An electron in a layer with an electric field and a Robin wall: Temple and Lehmann bounds

In effective atomic units, H = −½ d²/dz² − ½z acts in the 1D continuum region 0 < z < 4, with ∂ψ/∂z = ψ at z = 0 and ψ = 0 at z = 4. The electric force is 0.5, towards the right wall. Enclose E, the lowest level.

Bounds, including intermediate ones, are rounded outwards (lower ones down, upper ones up). Gaps and percentages come from the printed numbers.

If E < ρ ≤ E₂, the second level, then (H − E)(H − ρ) ≥ 0. That gives Temple's E ≥ ⟨H⟩ − variance/(ρ − ⟨H⟩) whenever ⟨H⟩ < ρ. Since −½z ≥ −2, and the second level without it is at least 0.8958, E₂ ≥ −1.105. For a higher floor, a polynomial with one node whose local energy Hψ/ψ is proved to exceed 0.078 shows that E₂ does too. Rounding down, take ρ = 0.07.

Put z = 4x and write ψ = f(x). On 0 < x < 1,
  Hf = [−f″ − 64x f]/32.
The measure is dx, and f needs f′(0) = 4f(0) and f(1) = 0. The first three basis functions are
  f₁ = 1 + 4x − 5x²,  Hf₁ = 5/16 − 2x − 8x² + 10x³
  f₂ = x² − x³,  Hf₂ = −1/16 + (3/16)x − 2x³ + 2x⁴
  f₃ = x³ − x⁴,  Hf₃ = −(3/16)x + (3/8)x² − 2x⁴ + 2x⁵
i, j | ⟨fᵢ, fⱼ⟩ | ⟨fᵢ, Hfⱼ⟩ | ⟨Hfᵢ, Hfⱼ⟩
1, 1 | 2 | −5/4 | 10043/8960
1, 2 | 7/60 | −689/6720 | 4493/53760
2, 2 | 1/105 | −13/1680 | 587/80640
1, 3 | 9/140 | −141/2240 | 8807/161280
2, 3 | 1/168 | −97/20160 | 79/16128
3, 3 | 1/252 | −29/10080 | 1703/443520

Alone, f₁ has ⟨H⟩ = −5/8 ≈ −0.6250 and variance 0.1698. Subtracting 0.1698/0.695 ≈ 0.2443 gives E ≥ −0.870.
The 2×2 secular equation 245504ε² + 156128ε − 37921 = 0 has roots −0.82351 and 0.18757 (rounded up), so E ≤ −0.82351. Lehmann's vector, which maximizes the Temple bound, is near
  f = f₁ + 3f₂ = 1 + 4x − 2x² − 3x³,
  Hf = 1/8 − (23/16)x − 8x² + 4x³ + 6x⁴,
with ⟨H⟩ = −2167/3120 ≈ −0.6946 and variance 0.1235. Subtracting 0.1235/0.7646 ≈ 0.1615 gives E ≥ −0.857.
The 3×3 secular equation 72704ε³ − 54528ε² − 81872ε + 10397 = 0 has roots −0.82502, 0.11905 and 1.4560 (rounded up), so E ≤ −0.82502. Lehmann's vector is near
  f = f₁ + 9f₂ − 7f₃ = 1 + 4x + 4x² − 16x³ + 7x⁴,
  Hf = −1/4 + x − (85/8)x² − 8x³ + 32x⁴ − 14x⁵,
with ⟨H⟩ = −5987/8608 ≈ −0.696 and variance 0.1080. Subtracting 0.1080/0.766 ≈ 0.141 gives E ≥ −0.837.

More polynomials close the gap, which is given relative to Δ = E₂ − E ≈ 0.911:
functions | Ritz upper | Temple with Ritz's vector | Lehmann lower | gap/Δ | seconds
1 | −0.62 | −0.87 | −0.87 | 0.27 | 0.002
2 | −0.823 | −0.897 | −0.854 | 0.034 | 0.003
3 | −0.825 | −0.916 | −0.836 | 0.012 | 0.003
4 | −0.8314 | −0.8461 | −0.8333 | 0.0021 | 0.006
6 | −0.83257 | −0.83296 | −0.83271 | 1.5e-4 | 0.007
8 | −0.832585134 | −0.832585283 | −0.832585202 | 7.5e-8 | 0.01

The lower bound that each floor gives, with three functions:
floor | ρ | Lehmann
potential's minimum | −1.105 | no bound
local energy | 0.078 | −0.8339
At ρ = 0.07, raising the lower bound from −0.836 to −0.832585202 closes 31% of the 3-function gap.

The lowest level of H + gz is concave in g, with slope ⟨z⟩. Local-energy bounds put it above −0.80826 at g = 0.01, above −0.85702 at g = −0.01 and below −0.83258 at g = 0. The two chords give 2.432 ≤ ⟨z⟩ ≤ 2.444.